Weighted clusters for the spin-1/2 Heisenberg model on a 2/9-depleted kagome lattice, J = (1, 0.5, −0.6)

Spins 1/2 sit on an infinite kagome lattice with 2/9 of its sites removed. Its 2D cell has seven sites (A, B1 to B4, C1, C2), and C1(0,1) is C1 shifted by (0,1) cells. Each cell's ten bonds form three symmetry classes:
class 1, J₁ = 1: A–B1, A–B2, A–B3, A–B4 (making four-arm stars)
class 2, J₂ = 0.5: B1–C1, B2–C2, B3–C1(0,1), B4–C2(1,−1) (making three-site paths)
class 3, J₃ = −0.6: B1–B2, B3–B4 (making dimers)
H = Σ J Sᵢ·Sⱼ counts each bond once, with ħ = 1. Bound the ground-state energy per site, e.

Bounds are rounded outwards (lower ones down, upper ones up). Gaps and percentages come from the printed numbers.

Let c₁, c₂, c₃ be the means of ⟨S·S⟩ over each class. Then e = (4/7)c₁ + (2/7)c₂ − (6/35)c₃. Adding angular momenta shows −c₃ ≥ −1/4 on a bond, 2c₂ ≥ −1 on a two-arm star (C1, B1, B3(0,−1)) and 4c₁ ≥ −3/2 on a four-arm star (A, B1, B2, B3, B4). Multiplying by 6/35, 1/7 and 1/7 and summing gives e ≥ −0.4000.

Any state bounds e from above. These repeat a unit along the given cell vectors, perhaps with commuting or disjoint gates on top, so that interval arithmetic can evaluate them on the infinite lattice.
optimized unit | repeated by | e ≤
seven unentangled spins | (1,0) (0,1) | −0.2571
seven spins with 10 commuting gates exp(−iθSᶻSᶻ), one a bond, in local axes | (1,0) (0,1) | −0.3458
two 14-site clusters | (2,−2) (1,1) | −0.3480
one 14-site cluster joined by two 4-site and one 3-site gate | (1,0) (1,−2) | −0.3595

For Anderson's cluster bound, spread one cell's total couplings, 4 for c₁, 2 for c₂ and −1.2 for c₃, over the matching terms in a cluster, to make an operator W. Averaged over its symmetry copies, ⟨W⟩ = 7e in the ground state, so e ≥ λ/7 for its lowest eigenvalue λ. The weights can be tuned, and other terms added with weights that cancel over equivalent places, since neither changes that average. These are five of 46 clusters tried with tuned weights, each the best trade-off of bound and simplicity in its size range, except V, picked as a weaker contrast:
I, B1 with its three neighbours and two further sites: B1, A, B2, C1, B3(0,−1), B3
II, B1 with its three neighbours and four further sites: B1, A, B2, C1, B4, B3, B3(0,−1), B4(0,−1)
III, a triangle with its four neighbours and four further sites: A, B1, B2, B3, B4, C1, C2, B3(0,−1), B4(−1,1), B4(0,−1), B3(−1,1)
IV, A with its four neighbours and eight further sites: A, B1, B2, B3, B4, C1, C2, C1(0,1), C2(1,−1), B1(0,1), B3(0,−1), B2(1,−1), B4(−1,1)
V, a class-3 bond with its three neighbours and eight further sites: B1, B2, A, C1, C2, B3(0,−1), B4(−1,1), A(0,−1), A(−1,1), B4(0,−1), B3(−1,1), B1(0,−1), B2(−1,1)

The table has certified lower bounds on e, with the number of free weights in brackets. The gap is from a row's best bound to the best trial state's energy, relative to that energy's magnitude, 0.3595.
cluster | sites | bonds by class | equal weights | tuned weights | added pair terms | added four-site terms | gap | seconds
I | 6 | 3+2+1 | −0.4103 | −0.4023 (3) | none free | none free | 12% | <0.1
II | 8 | 4+2+3 | −0.3850 | −0.3772 (6) | −0.3720 (10) | −0.3717 (25) | 3.4% | 0.2
III | 11 | 4+4+4 | −0.3794 | −0.3717 (4) | −0.3703 (6) | −0.3701 (15) | 2.9% | 0.5
IV | 13 | 4+8+2 | −0.3820 | −0.3697 (1) | none free | not run | 2.8% | 0.5
V | 13 | 8+4+3 | −0.4033 | −0.3961 (5) | −0.3927 (12) | not run | 9.2% | 2
On IV, tuned weights close 55% of the gap from −0.3820 and added pair terms none. The 11 sites of III beat the 13 of V by 0.0226.

Number the sites of IV from 1 to 13. Each row's terms share its weight evenly.
for | terms | equal weight | mean in a ground state of that W | tuned weight
c₁ | 1–2, 1–3, 1–4, 1–5 | 4 | −0.370 | 4
c₂ | 2–6, 3–7, 4–8, 5–9 | 1 | −0.253 | 1.4
c₂ | 6–11, 7–13, 8–10, 9–12 | 1 | −0.647 | 0.6
c₃ | 2–3, 4–5 | −1.2 | 0.243 | −1.2
Equal weights let c₂ be −0.647 on 6–11 but −0.253 on the equivalent 2–6. Tuning gives these two terms the weights 0.15 and 0.35, and both means become −0.433 in a mixture of the tuned W's lowest states. For total Sᶻ = 1/2, 3/2, 5/2, 7/2, 9/2, W's lowest levels are −2.5880, −2.5880, −2.3942, −2.1139, −1.7570, and no other sector goes below the least of them. With these rounded weights, interval Cholesky factorization proves W ≥ −2.5880, so e ≥ −0.3698. The table's −0.3697 comes from a separate certificate, with the weights tuned to seven decimals.

The best lower bound is the table's entry for IV with tuned weights, whose certificate isn't printed. So −0.3697 ≤ e ≤ −0.3595, which is 0.1024 to 0.1126 below the unentangled state's −0.2571. Quantum Monte Carlo on 1008 sites at temperature 1/40 gives an uncertified −0.3622 ± 0.0001, 74% of the way from the lower bound to the upper.
uncertified mean | optimum of cluster IV | best trial state | difference × coefficient in e
c₁ | −0.3618 | −0.3567 | 0.0029
c₂ | −0.4332 | −0.4125 | 0.0059
c₃ | 0.2286 | 0.2210 | 0.0013
The last column adds up to 0.0101, which differs from cluster IV's gap of 0.0102 owing to rounding.

Retuning cluster IV, without added terms, at other values of J₂ gives these bounds, beside its uncertified means:
J₂ | e ≥ | c₁ | c₂ | c₃
−0.1 | −0.2701 | −0.37 | 0.23 | 0.25
0.1 | −0.2770 | −0.37 | −0.36 | 0.25
0.3 | −0.3215 | −0.37 | −0.41 | 0.24
0.7 | −0.4202 | −0.36 | −0.45 | 0.22
0.9 | −0.4720 | −0.35 | −0.46 | 0.21
1.3 | −0.5782 | −0.34 | −0.47 | 0.20
Used as a trial state at another J₂, the original ground state has energy e + ((4/7)c₂)(J₂ − 0.5), which can't be below that row's bound. Since e ≤ −0.3595, J₂ = 1.3 gives c₂ ≥ (−0.5782 + 0.3595)/(16/35) ≥ −0.479 and J₂ = 0.1 gives c₂ ≤ (−0.2770 + 0.3595)/(−8/35) ≤ −0.360.